A stack of three layers of electrons and holes

Fermions with the Coulomb interaction fill parallel planes, each with density 1/(πr_s²) and a neutralizing background in that plane, with no tunnelling. In Hartree units, we bound the ground-state energy per particle, ε, for d = 0.5, 1 and 2.

Layer | Height z | Charge | r_s | Flavours | Principal masses
1 | 0 | −1 | 1.5 | 2 | 1, 9
2 | d | −1 | 1 | 6 | 1, 5
3 | 2d | 1 | 1.5 | 2 | 2

Bounds on ε are rounded outwards (lower ones down, upper ones up). Gaps and the trial's gain come from the printed numbers.

A layer with ν flavours has kinetic energy at least t = 1/(ν m r_s²), and its Fermi sea has the exchange energy −8/(3π√ν r_s), with m the masses' geometric mean and exchange reduced by the ellipse. From above, each layer is independently a sea, a polarized sea or a crystal (a polarized determinant of Gaussians on a triangular lattice). Let x be its share of the particles.

Layer | Share x | t | Exchange | Best state | Kinetic | Potential
1 | 4/17 | 0.0741 | −0.372 | polarized | 0.1481 | −0.5259
2 | 9/17 | 0.0745 | −0.333 | polarized | 0.4472 | −0.8157
3 | 4/17 | 0.1111 | −0.400 | polarized | 0.2222 | −0.5659
So Σxt = 0.0830 and ε ≤ −0.364.

From below (Onsager, Lieb–Narnhofer), smear each charge of layer i, and its background, over a ball of radius Rᵢ, and let zᵢⱼ be the layers' distances. By Newton's theorem that can only lower repulsion, and leaves attraction alone if Rᵢ + Rⱼ ≤ zᵢⱼ. The smeared energy is positive, once the self-energies 3x/(5R) are added. A sheet's potential is −2πn|z|, so unsmearing the backgrounds costs xᵢ⟨|zᵢⱼ + h − h′| − zᵢⱼ⟩/r_s,j² for each ordered pair of layers, h and h′ being heights in their balls. Within a layer that's 18xR/(35r_s²). For hollow shells 3/5 and 18/35 become 1/2 and 2/3.

d = 0.5 | 1 | 2 | 3
R | 0.8 | 0.3 | 0.2
R/r_s | 0.53 | 0.30 | 0.13
self-energy | 0.1765 | 1.0588 | 0.7059
own background | 0.0430 | 0.0817 | 0.0108
Opposite charges about touch for 1–3 (0.8 + 0.2 ≤ 1) and 2–3 (0.3 + 0.2 ≤ 0.5). The overlap 1–2 (0.8 + 0.3 > 0.5) costs 0.0138. So ε ≥ 0.0830 − 1.9412 − 0.1355 − 0.0138, which certifies −2.008.

d = 1 | 1 | 2 | 3
R | 1.26 | 0.57 | 0.43
R/r_s | 0.84 | 0.57 | 0.29
self-energy | 0.1120 | 0.5573 | 0.3283
own background | 0.0678 | 0.1552 | 0.0231
Opposite charges about touch for 2–3 (0.57 + 0.43 ≤ 1). The overlap 1–2 (1.26 + 0.57 > 1) costs 0.0090. So ε ≥ 0.0830 − 0.9976 − 0.2461 − 0.0090, which certifies −1.170.

d = 2 | 1 | 2 | 3
R | 1.59 | 0.95 | 1.05
R/r_s | 1.1 | 0.95 | 0.70
self-energy | 0.0888 | 0.3344 | 0.1345
own background | 0.0855 | 0.2587 | 0.0565
Opposite charges about touch for 2–3 (0.95 + 1.05 ≤ 2). The overlap 1–2 (1.59 + 0.95 > 2) costs 0.0003. So ε ≥ 0.0830 − 0.5577 − 0.4007 − 0.0003, which certifies −0.876.

ε ≥ | d = 0.5 | d = 1 | d = 2
equal shells | −2.041 (R = 0.25) | −1.164 (R = 0.5) | −0.910 (R = 1)
unequal shells | −1.745 | −1.085 | −0.893
unequal balls | −2.008 | −1.170 | −0.876
best gap/0.447, the trial's gain over Σxt | 309% | 161% | 115%